Free energy of the spin-½ XY antiferromagnet on the kagome lattice with two types of bond at T = 3

The infinite kagome lattice has sites A, B and C in each cell (x,y). With a bare letter meaning cell 0, the bonds of type 1 are the translates of A–B, A–C and B–C; those of type 2 are the translates of A–B(−1,0), A–C(0,−1) and B–C(1,−1). Each site has Pauli matrices X, Y, Z, and H is the sum of XᵢXⱼ + YᵢYⱼ over bonds of type 1 and (1/2) XᵢXⱼ + (1/2) YᵢYⱼ over bonds of type 2. Bound f = −T ln tr e^(−H/T) per site.

Bounds are rounded outwards (lower ones down, upper ones up). Gaps and their scale Δ come from the printed numbers, and Δ is rounded up.

Cover the lattice with copies of a tile of N sites. The product of their Gibbs states gives Nf ≤ −T ln tr e^(−H_tile/T) + ⟨cut bonds⟩ (Gibbs–Bogoliubov). For a lower bound, put bonds related by H's symmetries in one class, and divide each coupling in the tile by the share of its class that the tiles keep. H is then the mean of that tiling's symmetric images, and as f is concave in H, Nf is at least the scaled tile's free energy.

The tile 1 = A, 2 = B, 3 = C has these levels, with Sᶻ = ΣZᵢ/2.
Sᶻ = ±1/2: on ↑↑↓, ↑↓↑, ↓↑↑, [0, 2, 2; 2, 0, 2; 2, 2, 0] gives −2 (×2), 4
Sᶻ = ±3/2: 0
The trace is 4e^(2/3) + 2 + 2e^(−4/3) ≈ 10.31813, and the cut bonds average zero, so f ≤ −2.3339. It lacks a class of bond, and so gives no lower bound.

These are the bounds from the tiles found to keep the most squared coupling, with times that leave out that search.
N | bonds kept | f ≥ | f ≤ | time
3 | 3 of 6 | – | −2.3339 | 0.01 s
6 | 7 of 12 | −2.7348 | −2.3464 | 0.02 s
9 | 12 of 18 | −2.4883 | −2.3563 | 0.08 s
12 | 17 of 24 | −2.4856 | −2.3633 | 4 s

Now order the sites by y, then x, then letter. Give each a shield, a few earlier sites, and let h be its bonds to earlier sites. By strong subadditivity, f is at least the mean over sites of ⟨h⟩ − T[S(site and shield) − S(shield)]. Each term alone is at least −T ln λmax(R), where R is e^(−h/T) traced over the site.
A has the earlier neighbours B(−1,0), C(0,−1), and R has eigenvalues 2.000, 2.113 (×2), 2.226. Its shield then grows by C(1,−1), C(−1,0), C(2,−1).
B has the earlier neighbours A, C(1,−1), and R has eigenvalues 2.058, 2.291 (×2), 2.524. Its shield then grows by C(2,−1), C(−1,0), C(3,−1).
C has the earlier neighbours B, A, and R has eigenvalues 2.000, 2.478 (×2), 2.957. Its shield then grows by C(−1,0), C(2,−1), C(−2,0).
So −ln(2.226 × 2.524 × 2.957) gives f ≥ −2.82. The Markov entropy decomposition instead minimizes that mean over density matrices that agree wherever their images under H's symmetries overlap, with shields grown to k sites. Its gap to the best tiling's f ≤ −2.3633 is given relative to Δ = 0.328, the most that the best lower bound lets f lie below −T ln 2.
k | unknown averages | f ≥ | gap/Δ | time
2 | 6 | −2.4220 | 18% | 0.2 s
3 | 47 | −2.4071 | 13% | 0.2 s
4 | 174 | −2.4067 | 13% | 0.6 s
5 | 770 | −2.4066 | 13% | 4 s

These are some uncertified averages in the density matrices that attain those bounds, with a dash where none of them holds the sites.
average | k = 2 | k = 3 | k = 5
⟨XX⟩ on A, B | −0.218 | −0.217 | −0.217
⟨XX⟩ on A, B(−1,0) | −0.156 | −0.136 | −0.135
⟨XX⟩ on A, C(1,−1) | 0.478 | 0.031 | 0.028
⟨XX⟩ on B(−1,0), C(1,−1) | – | −0.013 | −0.003
⟨XX⟩ on C(0,−1), C(1,−1) | – | −0.016 | −0.009
⟨XX⟩ on A, C(2,−1) | – | 0.055 | 0.001
⟨XX⟩ on B, C(−1,0) | – | 0.015 | −0.005

For comparison, the high-temperature series −T ln 2 − (5/4)T⁻¹ + (3/4)T⁻² + (83/96)T⁻³ is no bound. It is set beside the bounds on f here.
T | k = 4 ≥ | tiles ≤ | series
12 | −8.417 | −8.404 | −8.416
6 | −4.345 | −4.321 | −4.342
3 | −2.407 | −2.363 | −2.381
3/2 | −1.551 | −1.473 | −1.284
3/4 | −1.210 | −1.091 | 1.196